Lowest level of a quantum-well structure with 250 meV barriers

In this cross-section the outer rectangles reach to infinity. The inner columns are 6, 8 and 3 nm wide, and the inner rows, from the top, 3 and 8 nm high.

  1    2    3   [4]   5
  6    7   [8]  [9]  10
 11  [12] [13] [14]  15
 16   17   18   19   20

Brackets mark the well material, with V = 0 and effective mass m = 0.067. Elsewhere V = 250 meV and m = 0.092. Bound the lowest level E of −∇·c∇ + V in the plane, where c = (38.1/m) meV·nm², and its binding energy below the continuum of the quantum wells. Where is the coarse lower bound's slack?

Bounds, including those on the binding energy, are rounded outwards (lower ones down, upper ones up). Gaps and binding energies come from the printed bounds.

In meV and nm, c = 568.7 in the well and 414.1 outside. Motion along any one column or row costs at least that line's one-dimensional lowest level ε.

line | well widths | ε ≥
column 1, 6, 11, 16 | no well | 250
column 2, 7, 12, 17 | 8 nm | 41.9
column 3, 8, 13, 18 | 11 nm | 26.4
column 4, 9, 14, 19 | unbounded | 0
column 5, 10, 15, 20 | no well | 250
row 1, 2, 3, 4, 5 | 3 nm | 125.4
row 6, 7, 8, 9, 10 | 11 nm | 26.4
row 11, 12, 13, 14, 15 | 17 nm | 13.2
row 16, 17, 18, 19, 20 | no well | 250

The outermost lines put the continuum's edge between 125.4712 and 125.4713. With ε as the potential along the other axis, and the smaller c throughout, the adiabatic bound is E ≥ 37.0 by columns and 35.5 by rows. Hard walls around an 11×11 nm rectangle give E ≤ 568.7×2π²/121 ≤ 92.8, already a bound state.

Hersch's method gives each shared border its own number p, and adds p∫ψ² over that border to the energy on one side and −p∫ψ² on the other, which changes nothing in total. Each rectangle then separates into intervals with these Robin coefficients at their ends (c∂ψ/∂n + pψ = 0), and E is at least the lowest rectangle's level. The table gives each interval's two coefficients and its ground state, with rounded constants and coordinates measured within the rectangle, and adds up the exact levels, each rounded down.

rectangle | x ends: ground state | y ends: ground state | level ≥
1 | (open, −180): exp(0.435x) | (−230, open): exp(−0.555y) | 250 − 78.3 − 127.8 = 43.9
2 | (180, −150): sinh(0.361x + 1.2) | (−250, open): exp(−0.604y) | 250 − 54.1 − 151.0 = 44.9
3 | (150, −52): sinh(0.0995x + 0.28) | (−290, open): exp(−0.700y) | 250 − 4.2 − 203.1 = 42.7
4 | (52, 280): cos(0.382x − 0.23) | (−150, open): exp(−0.264y) | 82.9 − 39.6 = 43.3
5 | (−280, open): exp(−0.676x) | (−84, open): exp(−0.203y) | 250 − 189.4 − 17.1 = 43.5
6 | (open, −152): exp(0.367x) | (−248, 230): cosh(0.600(3−y) + 1.6) | 250 − 55.8 − 149.2 = 45.0
7 | (152, −172): cosh(0.416x + 1.4) | (−236, 250): sinh(0.569(3−y) + 1.8) | 250 − 71.6 − 134.0 = 44.4
8 | (172, 72): sin(0.196x + 0.58) | (−80, 290): sin(0.193(3−y) + 0.36) | 21.8 + 21.1 = 42.9
9 | (−72, 298): sin(0.217(3−x) + 0.39) | (−52, 150): sin(0.168(3−y) + 0.57) | 26.6 + 16.1 = 42.7
10 | (−298, open): exp(−0.720x) | (−34, 84): cos(0.145y + 0.52) | 250 − 214.5 + 8.7 = 44.2
11 | (open, −314): exp(0.758x) | (200, 248): sin(0.274(8−y) + 0.43) | 250 − 238.1 + 31.1 = 43.0
12 | (314, −64): sin(0.0767x + 0.14) | (298, 236): sin(0.264y + 0.47) | 3.3 + 39.5 = 42.8
13 | (64, 84): cos(0.166x − 0.60) | (298, 80): sin(0.218y + 0.40) | 15.6 + 27.1 = 42.7
14 | (−84, 304): sin(0.189(3−x) + 0.34) | (300, 52): sin(0.203y + 0.37) | 20.3 + 23.4 = 43.7
15 | (−304, open): exp(−0.734x) | (206, 34): sin(0.198y + 0.38) | 250 − 223.2 + 16.2 = 43.0
16 | (open, −214): exp(0.517x) | (open, −200): exp(0.483y) | 250 − 110.6 − 96.6 = 42.8
17 | (214, −28): sin(0.143x + 0.27) | (open, −298): exp(0.720y) | 250 + 8.4 − 214.5 = 43.9
18 | (28, 64): cos(0.152x − 0.42) | (open, −298): exp(0.720y) | 250 + 9.5 − 214.5 = 45.0
19 | (−64, 208): sin(0.168(3−x) + 0.32) | (open, −300): exp(0.724y) | 250 + 11.7 − 217.4 = 44.3
20 | (−208, open): exp(−0.502x) | (open, −206): exp(0.497y) | 250 − 104.5 − 102.5 = 43.0

Hence E ≥ 42.7, set by rectangles 3, 9 and 13. Subdividing tightens this. Each row below uses the optimal p on its grid for the lower bound, and Rayleigh–Ritz with piecewise biquadratic functions for the upper one. Those end in exponential tails.

parts per inner side | per open side | numbers p | lower | upper | gap/binding | time
1 | 1 | 31 | 42.94 | 44.34 | 1.7% | 6 ms
2 | 2 | 142 | 43.31 | 43.64 | 0.40% | 20 ms
4 | 4 | 604 | 43.464 | 43.550 | 0.10% | 40 ms
8 | 8 | 2488 | 43.515 | 43.536 | 0.026% | 0.3 s
16 | 17 | 10676 | 43.5292 | 43.5344 | 0.0063% | 1.2 s

It binds by 81.9368 to 81.9421 meV (the table divides by the first), where the adiabatic bound allows 88.5 and the certificate 82.8.

With undivided rectangles, the best p makes all 20 levels equal, and their Lagrange multipliers act as probabilities. On the best trial state the 20 inequalities have a total slack of 43.5344 − 42.94 ≈ 0.59. The shares, uncertified, are:

rectangle | multiplier | trial probability | slack
13 | 57.6% | 58.6% | 24.4%
12 | 15.4% | 14.8% | 16.1%
8 | 11.9% | 11.5% | 14.8%
14 | 7.7% | 8.1% | 1.3%
9 | 2.3% | 2.1% | 3.2%
18 | 1.0% | 1.1% | 0.2%
3 | 1.0% | 0.9% | 13.9%
7 | 0.7% | 0.8% | 18.1%
15 | 0.6% | 0.6% | 0.1%
4 | 0.8% | 0.5% | 6.1%
the other ten together | 1.0% | 1.0% | 1.8%